Extinction rate of branching run-and-tumble particles

Each site of an infinite chain is empty (0) or holds a particle (moving right, R, or left, L). Strings of adjacent sites change as follows:
R → 0 and L → 0 at rate 1 each
R0 → 0R and 0L → L0 at rate 1 each
R → L and L → R at rate 1 each
R0 → RR and 0L → LL at rate 0.25 each
RL → 00 at rate 0.5
Bound the gap α above the empty state: the supremum of the rates at which the mean particle number decays exponentially from every finite start.

Bounds are rounded outwards (lower ones down, upper ones up). Percentages come from the printed bounds.

Let [w] count the occurrences of a pattern w, with * for any site, and let a prime denote the expected rate of change. Empty sites can be eliminated, as in [R0] = [R] − [RL] − [RR]. Then
[L]′ = −1.75[L] + [R] − 0.25[LL] − 0.75[RL]
[R]′ = [L] − 1.75[R] − 0.75[RL] − 0.25[RR]
[LL]′ = 0.25[L] − 5.25[LL] + [LR] + 0.75[RL] + 1.25[L*L] − 0.25[LLL] − 1.25[LRL] + 0.5[RLL]
[LR]′ = [LL] − 6[LR] + [RR] + [LLR] + 0.5[LRL] + [LRR] + 0.5[RLR]
[RL]′ = [LL] − 4.5[RL] + [RR] + 2.5[R*L] − 2.5[RLL] − 2.5[RRL]
[RR]′ = 0.25[R] + [LR] + 0.75[RL] − 5.25[RR] + 1.25[R*R] − 1.25[RLR] + 0.5[RRL] − 0.25[RRR]

Lower bounds. These equations need not close. It is enough to find a combination F, at least a multiple of the particle number, with F′ ≤ −γF in every finite configuration; then α ≥ γ.
- F = [L] + [R] has F′ = −0.75[L] − 0.75[R] − 0.25[LL] − 1.5[RL] − 0.25[RR]. On the configurations R, L, RR, RL, LR, LL, −F′/F is 0.75, 0.75, 0.88, 1.50, 0.75, 0.88. In general −F′ − 0.75F = 0.25[RR] + 1.5[RL] + 0.25[LL] ≥ 0, so α ≥ 0.75.
- F = 30[L] + 30[R] − 5[LL] − 2[LR] − 14[RL] − 5[RR] = 19[R] + 25[L] + 2[0R] + 5[0L] + 9[R0] + 6[RR] has F′ = −23.75[L] − 23.75[R] + 2.75[LL] + 2[LR] + 10.5[RL] + 2.75[RR] − 6.25[L*L] + 1.25[LLL] − 2[LLR] + 5.25[LRL] − 2[LRR] − 35[R*L] − 6.25[R*R] + 32.5[RLL] + 5.25[RLR] + 32.5[RRL] + 1.25[RRR]. On the configurations R, L, RR, RL, LR, LL, −F′/F is 0.79, 0.79, 0.81, 0.80, 0.78, 0.81. In general −F′ − 0.78F = 1.85[RR] + 1.12[RL] + 0.26[LR] + 1.85[LL] + 0.35[0R0] + 0.35[0L0] + 6.25[R0R] + 35[R0L] + 4.65[RRR] + 2.15[RRL] + 0.65[RLR] + 2.15[RLL] + 6.25[L0L] + 1.65[LRR] + 0.65[LRL] + 1.65[LLR] + 4.65[LLL] ≥ 0, so α ≥ 0.78.

Upper bounds. Ending the process once its particles span more than 2 sites only speeds the decay. The shapes R, L, RR, RL, LR, LL then have the generator G = [[−2.25,1,0.25,0,0,0], [1,−2.25,0,0,0,0.25], [2,0,−5.25,1,1,0], [1,1,1,−4.5,0,1], [1,1,1,0,−6.5,1], [0,2,0,1,1,−5.25]]. The vector f = (15, 15, 13, 16, 10, 13) has −Gf = (15.5, 15.5, 12.25, 16, 9, 12.25) ≤ 1.04f, so α ≤ 1.04. Widths 1, 2, 3, 5, 7 with f optimized give 1.25, 1.03, 0.919, 0.842, 0.819 (the last in 2 s).

An F with F′ ≥ −γF likewise gives α ≤ γ. Linear programs over the patterns up to each length, verified in integers, give:
length | α ≥ | α ≤ | seconds
1 | 0.750 | 1.50 | 0.2
2 | 0.794 | 1.11 | 0.2
3 | 0.804 | 0.962 | 0.3
4 | 0.806 | 0.892 | 0.7
5 | 0.807 | 0.855 | 7

So 0.807 ≤ α ≤ 0.819, a width of 1.5% of the upper bound. Counts of single sites reach 92% of the upper bound.